A spin-5 Bose gas with collision energies 1, 9, 7, 9, 0, 3: bounds for all particle numbers

N bosons of spin f = 5 share one spatial mode, so each has 11 states. With n_F the number of pairs of total spin F = 0, 2, 4, 6, 8, 10,
H = n₀ + 9 n₂ + 7 n₄ + 9 n₆ + 3 n₁₀.
Bound the ground-state energy E_N for every N, and the energy per pair e = lim 2E_N/N².

Bounds are rounded outwards (lower ones down, upper ones up). Gaps and percentages come from the printed numbers.

The energy per pair is linear in the fractions x_F of pairs with each F, and any condensate bounds it from above. In one Zeeman state the x_F are squared Clebsch–Gordan coefficients, and the energies are about 3 for |5⟩, 1.579 for |4⟩, 4.219 for |3⟩, 4.445 for |2⟩, 4.950 for |1⟩ and 4.336 for |0⟩. The lowest has x = (0, 0, 0, 0, 9/19, 10/19) and the energy 30/19. Among all superpositions of two Zeeman states, the following have the two lowest interior minima. The state √p |5⟩ + √(1 − p) |2⟩ has at most 3 p² + 4.4450 (1 − p)² + (24/19) p(1 − p), which is at most 2.093 at p = 0.617. The state √p |5⟩ + √(1 − p) |3⟩ has 3 p² + (6813/1615) (1 − p)² + (54/19) p(1 − p), which is at most 2.431 at p = 0.639. A search over all 11 amplitudes finds nothing below the best of these, so e ≤ 1.579, with x ≈ (0, 0, 0, 0, 0.474, 0.526).

For k = 1, …, 10, the rank-k multipole's square, N + 2 Σ R_k(F) n_F with the 6j symbol R_k(F) = 11{5 5 F; 5 5 k}, isn't negative. So G_k = Σ R_k(F) x_F ≥ −1/(N − 1), which tends to 0. Minimizing over the x_F under such conditions bounds e from below. Start from e ≥ 0 at x₈ = 1, and each time impose the violated one that gains most.
1. G₃ = (−2730 x₀ − 1232 x₂ + 805 x₄ + 1036 x₆ − 924 x₈ + 900 x₁₀)/2730 is −22/65 there. Imposing G₃ ≥ 0 gives e ≥ 1.519, at x₈ = 75/152 and x₁₀ = 77/152. In its place, G₂ (which was −0.45) would give 0.308.
All 10 now hold. As Σ x_F = 1,
x₀ + 9 x₂ + 7 x₄ + 9 x₆ + 3 x₁₀ = 231/152 + (1365/304) G₃ + (1207/304) x₀ + (1445/152) x₂ + (133/32) x₄ + (439/76) x₆,
so for every N, (231/152) N(N − 1) − (1365/304) N ≤ 2E_N ≤ (30/19) N(N − 1).

Unrounded, the best condensate has, for k ≤ 8, G₁ ≈ 0.53, G₂ ≈ 0.092, G₃ ≈ 0.013, G₄ ≈ 0.15, G₅ ≈ 0.23, G₆ ≈ 0.17, G₇ ≈ 0.080, G₈ ≈ 0.023. With its energy rounded up to 1.579, the excess of 0.06 over 1.519 comes from the certificate's terms (multiplier times value in the unrounded state), led by (1365/304)·0.0132 for G₃ (99%). The other 1% is rounding.

Any q of the bosons have at least the q-particle ground energy, so that energy per pair also bounds e. It can be taken for the plain H, or after subtracting the best multiples of the G_k.
q | levels | e ≥, plain | e ≥, with G_k | gap | time
2 | 6 | 0.000 | 1.519 | 2.1% | 1 ms
3 | 18 | 0.789 | 1.519 | 2.1% | 30 ms
4 | 55 | 1.052 | 1.519 | 2.1% | 60 ms
6 | 338 | 1.263 | 1.519 | 2.1% | 0.2 s
Gaps are shares of 289/66 − 1.579, the gain over the mean pair energy. So 1.519 ≤ e ≤ 1.579. With the energy capped at that upper bound, the linear program proves that the optimal condensate has x₀ ≤ 0.008 and a spin per boson, √(30 G₁), of 3.87 to 4.01.

At finite N, the bounds on E_N are:
N | ≥ (same certificate) | ≥ (linear program at this N) | ≤ (diagonalization) | ≤ (condensate)
5 | 3.9 | 4.9 | 11.9 | 15.8
6 | 9.3 | 10.1 | 19.0 | 23.7
8 | 24.5 | 24.7 | 37.9 | 44.3
9 | 34.5 | 34.5 | 49.8 | 56.9
12 | 73.3 | 73.3 | 94.8 | 104.3